Barta bounds for the odd (0,0) level of charges 1 and 1 in a plane at R = 8

An electron in ℝ² has H = −½Δ − 1/r_A − 1/r_B in atomic units, with A and B fixed 8 apart. With ξ = (r_A+r_B)/8 and η = (r_B−r_A)/8, the odd (0,0) state is y f(ξ)g(η), y being the coordinate across the axis, where f has no node and g has no node. We enclose its energy E without any integral.

Bounds are rounded outwards (lower ones down, upper ones up). Gaps come from the printed bounds.

The atomic ψ = y exp(−(2/3)r_A) has Hψ/ψ = −2/9 − 1/r_B, which has no floor. With both cusps, y exp(−(2/3)r_A − (2/3)r_B) has Hψ/ψ = −4/9 − (4/9)cos θ, where AB subtends θ at the electron, so −8/9 ≤ E ≤ 0.

For E = −(1/32)p², 2r_Ar_B(H−E) acts on fg as the sum of
X = −(ξ²−1)∂² − 3ξ∂ + p²(ξ²−1) − 16ξ and Y = −(1−η²)∂² + 3η∂ + p²(1−η²).
X's lowest eigenvalue α and Y's lowest β grow with p and cancel at this level, so α + β ≥ 0 at some p proves E ≥ −(1/32)p². By Barta's inequality they lie within the ranges of Xf/f and Yg/g for positive trial functions.

From below, take p = 3.4, t = (ξ−1)/(ξ+1) in [0,1), and f = (ξ+1)^(0.86) e^(−3.4ξ)h(t). Then Xf/f has the term (6.8×2.36 − 16)ξ ≥ 0.048, and the rest is −7.138 − 1.1696t − [t(1−t)²h″ + (1.5 − 13.88t − 1.22t²)h′]/h. Put h = exp(∫v dt) with v = 0.08. That makes the rest
−7.258 − 0.0656t + 0.1104t² − 0.0064t³,
whose turning and end values are −7.2580 at t = 0, −7.2679 at 0.31 and −7.2196 at 1. Adding the ξ term's 0.048, α ≥ −7.220.
Put g = exp(∫v dη) with v = 3.98η − 2.54η³ + 1.04η⁵. Then Yg/g = 11.56 − 11.56η² − (1−η²)(3.98 + 8.2204η² − 15.0184η⁴ + 14.73η⁶ − 5.2832η⁸ + 1.0816η¹⁰) + 3η(3.98η − 2.54η³ + 1.04η⁵)
= 7.58 − 3.8604η² + 15.6188η⁴ − 26.6284η⁶ + 20.0132η⁸ − 6.3648η¹⁰ + 1.0816η¹²,
whose turning and end values are 7.5800 at η = 0, 7.2464 at ±0.48, 7.2948 at ±0.71, 7.2486 at ±0.88 and 7.4400 at ±1. So β ≥ 7.246, α + β ≥ 0.026, and E ≥ −(1/32)(3.4)² ≥ −0.3613. Here and below, coefficients are shown rounded, but each step and value uses the exact ones.

From above, take p = 3.37, and f = (ξ+1)^(0.87) e^(−3.37ξ)h(t). Then Xf/f has the term (6.74×2.37 − 16)ξ ≤ −0.0262, and the rest is −7.1688 − 1.1919t − [t(1−t)²h″ + (1.5 − 13.74t − 1.24t²)h′]/h. Put h = exp(∫v dt) with v = 0.08. That makes the rest
−7.2888 − 0.0991t + 0.112t² − 0.0064t³,
whose turning and end values are −7.2888 at t = 0, −7.3113 at 0.46 and −7.2823 at 1. Adding the ξ term's −0.0262, α ≤ −7.308.
Put g = exp(∫v dη) with v = 4.08η − 2.77η³ + 1.11η⁵. Then Yg/g = 11.3569 − 11.3569η² − (1−η²)(4.08 + 8.3364η² − 17.0532η⁴ + 16.7305η⁶ − 6.1494η⁸ + 1.2321η¹⁰) + 3η(4.08η − 2.77η³ + 1.11η⁵)
= 7.2769 − 3.3733η² + 17.0796η⁴ − 30.4537η⁶ + 22.8799η⁸ − 7.3815η¹⁰ + 1.2321η¹²,
whose turning and end values are 7.2769 at η = 0, 7.0634 at ±0.39, 7.2777 at ±0.74, 7.1788 at ±0.93 and 7.2600 at ±1. So β ≤ 7.278, α + β ≤ −0.03, and E ≤ −(1/32)(3.37)² ≤ −0.3549.

At p = 3.4, α's floor −7.220 becomes −8.26 without the coefficient 0.08. At p = 3.4, β's floor 7.246 becomes −4.50 without the coefficient 3.98, 4.88 without the coefficient −2.54 and 4.32 without the coefficient 1.04. Without (ξ+1)^(0.86), Xf/f would fall like −5.8ξ and give no bound.

Tuning p and the polynomials in the two exponents, of the listed degrees in t and η, gives these bounds on E. It starts from a fit to the finite-difference results below. The slack is how far the floors lie under α and β at the true p.
degrees | lower | upper | gap/(−E) | slack under α, β | time
0, 0 | −0.891 | −0.276 | 172% | 1, 7 | 3 ms
0, 2 | −0.404 | −0.324 | 22% | 1, 0.7 | 40 ms
1, 4 | −0.365 | −0.351 | 3.9% | 0.0006, 0.2 | 60 ms
1, 6 | −0.3601 | −0.3561 | 1.1% | 0.0006, 0.05 | 70 ms
2, 8 | −0.35900 | −0.35805 | 0.26% | 4×10⁻⁵, 0.02 | 70 ms
3, 12 | −0.358541 | −0.358480 | 0.017% | <10⁻⁶, 0.001 | 70 ms
4, 16 | −0.3585104 | −0.3585068 | 0.0010% | <10⁻⁶, 7×10⁻⁵ | 0.1 s

Finite differences, uncertified, give E ≈ −0.358509 and α = −β ≈ −7.258. At degree 6, the best Yg/g touches its floor at ±0.48 (weight 0.49) and ±0.88 (weight 0.51), the weights being the Lagrange multipliers of the search for the highest floor. As a distribution these have ⟨η²⟩ = 0.51, against the true 0.50.